Bound states of a waveguide link with two leads

· · A · · ·
· B C D · ·
E F G · · ·
· · H I J K
L M N · · ↓
↓ · · · · ·

The lettered columns are 2, 1, 1, 1, 1 and 2 wide, and the rows, from the top, 1, 2, 1, 2 and 1 high. Each arrow continues its row or column to infinity. With hard walls, bound the eigenvalues λₙ of −∇² below the continuum.

Bounds are rounded outwards (lower ones down, upper ones up). Gaps and binding energies come from the printed numbers.

The leads are 2 wide, so the continuum's edge is π²/4 = 2.467401. Hersch's method gives each shared border its own number p, and adds p∫ψ² over that border to the energy on one side and −p∫ψ² on the other, which changes nothing in total. Each piece then separates into intervals with these Robin coefficients at their ends (∞ at walls), and λ₁ is at least the lowest piece's level. The table gives each interval's two coefficients and its ground state, with rounded constants and coordinates measured within the piece, and adds up the exact levels, each rounded down.

piece | x ends: ground state | y ends: ground state | level ≥
A | (∞, ∞): sin(πx) | (−2.8, ∞): sinh(2.78(1−y)) | 9.869 − 7.720 = 2.149
B | (∞, −0.4): sin(1.26x) | (−0.1, ∞): sin(0.716(2−y)) | 1.598 + 0.512 = 2.110
C | (0.4, 1.1): cos(1.12x − 0.34) | (0.7, 2.8): sin(0.942(2−y) + 0.32) | 1.253 + 0.888 = 2.141
D | (−1.1, ∞): sinh(0.553(1−x)) | (∞, ∞): sin(πy/2) | −0.307 + 2.467 = 2.160
E | (∞, −2.7): sinh(2.70x) | (∞, ∞): sin(πy) | −7.290 + 9.869 = 2.579
F | (2.7, −0.9): sinh(0.631x + 0.24) | (∞, 0.1): sin(1.63y) | −0.398 + 2.663 = 2.265
G | (0.9, ∞): sin(1.99(1−x)) | (−0.9, −0.7): cosh(1.36(1−y) − 0.57) | 3.978 − 1.856 = 2.122
H | (∞, −0.5): sin(1.17x) | (2, 0.9): sin(0.945y + 0.44) | 1.358 + 0.893 = 2.251
I | (0.5, −0.5): exp(0.5x) | (∞, ∞): sin(πy/2) | −0.250 + 2.467 = 2.217
J | (0.5, −0.5): exp(0.5x) | (∞, ∞): sin(πy/2) | −0.250 + 2.467 = 2.217
K | (0.5, ∞): sin(1.01(2−x)) | (0.57, ∞): sin(1.04(2−y)) | 1.028 + 1.074 = 2.102
L | (∞, −1.1): sinh(1.07x) | (0.57, ∞): sin(1.87(1−y)) | −1.145 + 3.486 = 2.341
M | (1.1, −2.7): cosh(2.71x + 0.43) | (∞, ∞): sin(πy) | −7.345 + 9.869 = 2.524
N | (2.7, ∞): sin(2.41(1−x)) | (∞, −2): sinh(1.92y) | 5.819 − 3.668 = 2.151

The leads at K and L, with p = −0.57, have π²/4 − 0.57² ≥ 2.142. So λ₁ ≥ 2.102.

Cutting off a lead 1.5 widths down with a Robin wall of coefficient κ leaves a tail that costs at least its threshold minus κ². So λₙ is at least the smaller of that and the cut region's n-th level, which finite elements bound by Lehmann–Goerisch. The same functions, with tails that decay at the rate κ, give upper bounds. Binding is the edge minus the upper bound.

n | κ | lower | upper | binding/edge | gap/binding
1 | 0.4024 | 2.30527 | 2.30540 | 6.57% | 0.080%

Neumann cuts at the arrows' tails leave level 2 at or above 2.533, so exactly one level lies below the edge. The maps give the trial probabilities in percent (uncertified).

n = 1, with 31% in the leads:
 ·  · <1  ·  ·  ·
 · <1 <1 <1  ·  ·
<1 <1 <1  ·  ·  ·
 ·  ·  1  5 15 48
<1 <1 <1  ·  ·  ·